Periodic minorants for the fluxonium potential 0.125φ² + 4 cos φ

A Josephson junction shunted by an inductor, at half a flux quantum, has H = 4n² + V in units of its charging energy, with V = 0.125φ² + 4 cos φ. Here n = −i d/dφ, and φ runs over the whole line. Bound the two lowest levels, E₀ and E₁.

Bounds, including those on π² and E₁ − E₀, are rounded outwards (lower ones down, upper ones up). Gaps come from the printed numbers.

Replacing the cosine by −4 leaves an oscillator of frequency √2, so E₀ ≥ −3.30 and E₁ ≥ −1.88. To do better, take a whole number M, put z = cos(φ/M), and keep the first J of the positive terms in φ² = M²[2(1 − z) + (1/3)(1 − z)² + (4/45)(1 − z)³ + …], for |φ| ≤ πM. Neumann cuts at ±πM only lower the levels, so in each parity the lesser of the inner level and the least V outside is a lower bound. With M = 3, V > 7.025 outside, as π² > 9.8, and J = 1 gives V ≥ 16z³ − 14.25z + 2.25 inside. The inner problem's lowest even and odd states ψ have the sign of a factor G, so μₜ = ∫zᵗGψ dφ are moments of a positive measure (Handy and Bessis). Write (H − E)Gh(z) = GR, with primes for d/dz. Then ∫GRψ dφ = 0 is their recursion.
For E₀, with G = 1 and μ₀ = 1:
  R = ((4/9)z² − 4/9)h″ + (4/9)zh′ + (16z³ − 14.25z + 2.25 − E)h
  16μₜ₊₃ − 14.25μₜ₊₁ + [(1/36)(16t² + 81) − E]μₜ − (4/9)t(t − 1)μₜ₋₂ = 0
  μ₃ = (−9 + 4E + 57μ₁)/64
  μ₄ = (−97μ₁ + 36Eμ₁ + 513μ₂)/576
  μ₅ = (−2569 + 2052E + 29241μ₁ − 9280μ₂ + 2304Eμ₂)/36864
At E = −0.55,
  h = z⁷ + 20z⁶ − 10z⁵ − 30z⁴ − 8z³ + 13.8z² + 11.7z + 4.44
  h′ = 7z⁶ + 120z⁵ − 50z⁴ − 120z³ − 24z² + 27.6z + 11.7
  h″ = 42z⁵ + 600z⁴ − 200z³ − 360z² − 48z + 27.6
  R = 16z¹⁰ + 320z⁹ − 174.25z⁸ − (33319/45)z⁷ + 390.5z⁶ + (44147/90)z⁵ − 262.8z⁴ − (82009/900)z³ + (33869/600)z² − (1193/300)z + 62/375
R is positive for −1 < z < 1, with minimum 0.072 at z ≈ 0.514. As h > 0 too, the local energy E + R/h exceeds E, and E₀ > −0.55 (Barta).
For E₁, with G = sin(φ/6) and μ₀ = 1:
  R = ((4/9)z² − 4/9)h″ + ((8/9)z + 4/9)h′ + (16z³ − 14.25z + 85/36 − E)h
  16μₜ₊₃ − 14.25μₜ₊₁ + [(1/36)(16t² + 16t + 85) − E]μₜ + (4/9)tμₜ₋₁ − (4/9)t(t − 1)μₜ₋₂ = 0
  μ₃ = (−85 + 36E + 513μ₁)/576
  μ₄ = (−16 − 117μ₁ + 36Eμ₁ + 513μ₂)/576
  μ₅ = (−2797 + 2052E + 27193μ₁ − 11584μ₂ + 2304Eμ₂)/36864
At E = −0.35,
  h = z⁷ + 0.3z⁶ − 2z⁵ − 1.5z⁴ + 0.3z³ + 1.41z² + 1.02z + 0.304
  h′ = 7z⁶ + 1.8z⁵ − 10z⁴ − 6z³ + 0.9z² + 2.82z + 1.02
  h″ = 42z⁵ + 9z⁴ − 40z³ − 18z² + 1.8z + 2.82
  R = 16z¹⁰ + 4.8z⁹ − 46.25z⁸ − 0.675z⁷ + (19271/450)z⁶ − (10837/1800)z⁵ − (24839/1800)z⁴ + (41327/18000)z³ + (4343/3000)z² − (31/150)z + 136/5625
R is positive for −1 < z < 1, with minimum 0.0072 at z ≈ 0.626. Also h > 0, so E₁ > −0.35.

The table has the best bounds found for other M and J too, each with an exactly checked h. Diagonalization guides the choice of M, E and the highest moment, and the times leave out the lower orders run first. The gap is from E₀'s lower bound to its best upper bound, which is given below, relative to E₁ − E₀ ≈ 0.130.

M | J | highest moment in either parity | E₀ ≥ | E₁ ≥ | gap | seconds
3 | 1 | 16 | −0.41 | −0.29 | 0.93 | 0.3
3 | 2 | 16 | −0.312 | −0.185 | 0.18 | 0.3
4 | 1 | 20 | −0.357 | −0.234 | 0.53 | 0.4
4 | 3 | 24 | −0.2899 | −0.1602 | 0.010 | 0.6
5 | 4 | 32 | −0.288648 | −0.158765 | 3.8×10⁻⁴ | 1
6 | 6 | 40 | −0.28859890 | −0.15870969 | 1.8×10⁻⁶ | 3

For M = 4 and J = 3 the potential is (1440z⁴ − 8z³ − 1386z² − 264z + 398)/45. Moments up to z⁴, z⁸, z¹², z¹⁶, z²⁰ and z²⁴ give E₀ ≥ −2.9, −1.11, −0.377, −0.2945, −0.2900 and −0.2899.

From above, a Gaussian of variance v, and φ times it, have the energies
  1/v + 0.125v + 4 exp(−0.5v)
  3/v + 0.375v + 4(1 − v) exp(−0.5v)

oscillator states of each parity | v | E₀ ≤ | E₁ ≤
1 | 6 | 1.12 | 1.76
4 | 1.4 | −0.2866 | −0.1537
12 | 1.4 | −0.28859861 | −0.15870931
45 | 1 | −0.28859866 | −0.15870936

So the best bounds put the transition energy E₁ − E₀ in [0.12988897, 0.12988954].